The total spin of the ground state of a Heisenberg magnet on two triangles that share a side

Site i has spin sᵢ and spin vector Sᵢ (ħ = 1). How large can the total spin of a ground state be, and how much does a larger spin cost?
  (a) H = S₁·S₂ + S₁·S₃ + S₂·S₃ + S₂·S₄ + S₃·S₄, with all spins 3/2
  (b) H = S₁·S₂ + 3S₁·S₃ + S₂·S₃ + 3S₂·S₄ + S₃·S₄, with all spins 1
  (c) H = 3S₁·S₂ + 3S₁·S₃ + S₂·S₃ + 3S₂·S₄ + 3S₃·S₄, with all spins 1

(a) First take the state with
  S₁ + S₄ (spin 3) and S₂ + S₃ (spin 3) coupled to spin 0, with scalar product −12
In a group of sites at its largest spin p, Sᵢ acts as sᵢ/p times the group's spin, and an inner bond gives sᵢsⱼ. This gives ⟨H⟩ = −3 − 3 + 9/4 − 3 − 3 = −39/4 = −9.75.

Over all pairs of a group with total spin S, Σ Sᵢ·Sⱼ = [S(S+1) − Σ sᵢ(sᵢ+1)]/2. Two groups of sites whose spins add up to p and q have, at total spin S, a scalar product of at least [S(S+1) − p(p+1) − q(q+1)]/2. When a block's field μ equals one of its allowed values of S, S(S+1)/2 − μS is least there. A multiplet of spin 2 or more has a member with Σᵢ Sᵢᶻ ≥ 2. On it, write H as the sum of the left sides in
  (3/10)[S₂·(S₁ + S₄) − (5/2)(S₁ + S₂ + S₄)ᶻ] ≥ (3/10)[(35/4 − 15/4 − 12)/2 − 25/4] = −117/40
  (3/10)[S₃·(S₁ + S₄) − (5/2)(S₁ + S₃ + S₄)ᶻ] ≥ −117/40
  (1/5)[(S₁ + S₄)·(S₂ + S₃) − 2(S₁ + S₂ + S₃ + S₄)ᶻ] ≥ (1/5)[(6 − 2·12)/2 − 4] = −13/5
  (1/2)[S₁·S₂ + S₁·S₃ + S₂·S₃ − (3/2)(S₁ + S₂ + S₃)ᶻ] ≥ (1/2)[(15/4 − 3·(15/4))/2 − 9/4] = −3
  (1/2)[S₂·S₃ + S₂·S₄ + S₃·S₄ − (3/2)(S₂ + S₃ + S₄)ᶻ] ≥ −3
  (53/20)Σᵢ Sᵢᶻ ≥ 53/10
The shared terms add up: 3/10 + 1/5 + 1/2 = 1 for S₁·S₂, S₂·S₄, S₁·S₃, S₃·S₄; −(3/10)·(5/2) − (1/5)·2 − (1/2)·(3/2) − (1/2)·(3/2) + 53/20 = 0 for S₂ᶻ, S₃ᶻ; −(3/10)·(5/2) − (3/10)·(5/2) − (1/5)·2 − (1/2)·(3/2) + 53/20 = 0 for S₁ᶻ, S₄ᶻ; 1/2 + 1/2 = 1 for S₂·S₃. So its energy is at least −9.15.

Every ground state therefore has spin at most 1, and reaching spin 2 costs at least −183/20 + 39/4 = 3/5 = 0.6. Numerically (uncertified) the two energies are −9.750 and −6.750, so that is 20% of the true cost.

(b) First take the state with
  the singlets S₁·S₃ = S₂·S₄ = −2
A bond between separate factors of the state gives ⟨Sᵢᶻ⟩⟨Sⱼᶻ⟩. This gives ⟨H⟩ = 3·(−2) + 3·(−2) = −12.

A multiplet of spin 1 or more has a member with Σᵢ Sᵢᶻ ≥ 1. On it, write H as the sum of the left sides in
  2[S₁·S₃ − (S₁ + S₃)ᶻ] ≥ 2[(2 − 2·2)/2 − 1] = −4
  2[S₂·S₄ − (S₂ + S₄)ᶻ] ≥ −4
  (1/4)[S₂·(S₁ + S₄) − 2(S₁ + S₂ + S₄)ᶻ] ≥ (1/4)[(6 − 2 − 6)/2 − 4] = −5/4
  (1/4)[S₃·(S₁ + S₄) − 2(S₁ + S₃ + S₄)ᶻ] ≥ −5/4
  (1/4)[(S₁ + S₄)·(S₂ + S₃) − (S₁ + S₂ + S₃ + S₄)ᶻ] ≥ (1/4)[(2 − 2·6)/2 − 1] = −3/2
  (1/2)[S₁·S₂ + S₁·S₃ + S₂·S₃ − (S₁ + S₂ + S₃)ᶻ] ≥ (1/2)[(2 − 3·2)/2 − 1] = −3/2
  (1/2)[S₂·S₃ + S₂·S₄ + S₃·S₄ − (S₂ + S₃ + S₄)ᶻ] ≥ −3/2
  (15/4)Σᵢ Sᵢᶻ ≥ 15/4
Here 2 + 1/4 + 1/4 + 1/2 = 3 for S₁·S₃, S₂·S₄; −2 − (1/4)·2 − (1/4)·2 − 1/4 − 1/2 + 15/4 = 0 for S₁ᶻ, S₄ᶻ; −2 − (1/4)·2 − 1/4 − 1/2 − 1/2 + 15/4 = 0 for S₃ᶻ, S₂ᶻ; 1/4 + 1/4 + 1/2 = 1 for S₁·S₂, S₃·S₄; 1/2 + 1/2 = 1 for S₂·S₃. So its energy is at least −45/4 = −11.25.

Every ground state therefore has spin 0, and reaching spin 1 costs at least −45/4 + 12 = 3/4 = 0.75. Numerically the two energies are −12.281 and −9.742, so that is 30% of the true cost.

(c) First take the state with
  S₂ + S₃ (spin 2) and S₁ + S₄ (spin 2) coupled to spin 0, with scalar product −6
This gives ⟨H⟩ = 3·(−3/2) + 3·(−3/2) + 1 + 3·(−3/2) + 3·(−3/2) = −17.

A multiplet of spin 1 or more has a member with Σᵢ Sᵢᶻ ≥ 1. On it, write H as the sum of the left sides in
  (1/4)[S₂·(S₁ + S₄) − 2(S₁ + S₂ + S₄)ᶻ] ≥ −5/4
  (1/4)[S₃·(S₁ + S₄) − 2(S₁ + S₃ + S₄)ᶻ] ≥ −5/4
  (9/4)[(S₁ + S₄)·(S₂ + S₃) − (S₁ + S₂ + S₃ + S₄)ᶻ] ≥ (9/4)[(2 − 2·6)/2 − 1] = −27/2
  (1/2)[S₁·S₂ + S₁·S₃ + S₂·S₃ − (S₁ + S₂ + S₃)ᶻ] ≥ −3/2
  (1/2)[S₂·S₃ + S₂·S₄ + S₃·S₄ − (S₂ + S₃ + S₄)ᶻ] ≥ −3/2
  (15/4)Σᵢ Sᵢᶻ ≥ 15/4
Here 1/4 + 9/4 + 1/2 = 3 for S₁·S₂, S₂·S₄, S₁·S₃, S₃·S₄; −(1/4)·2 − 9/4 − 1/2 − 1/2 + 15/4 = 0 for S₂ᶻ, S₃ᶻ; −(1/4)·2 − (1/4)·2 − 9/4 − 1/2 + 15/4 = 0 for S₁ᶻ, S₄ᶻ; 1/2 + 1/2 = 1 for S₂·S₃. So its energy is at least −61/4 = −15.25.

Every ground state therefore has spin 0, and reaching spin 1 costs at least −61/4 + 17 = 7/4 = 1.75. Numerically the two energies are −17.000 and −14.000, so that is 58% of the true cost.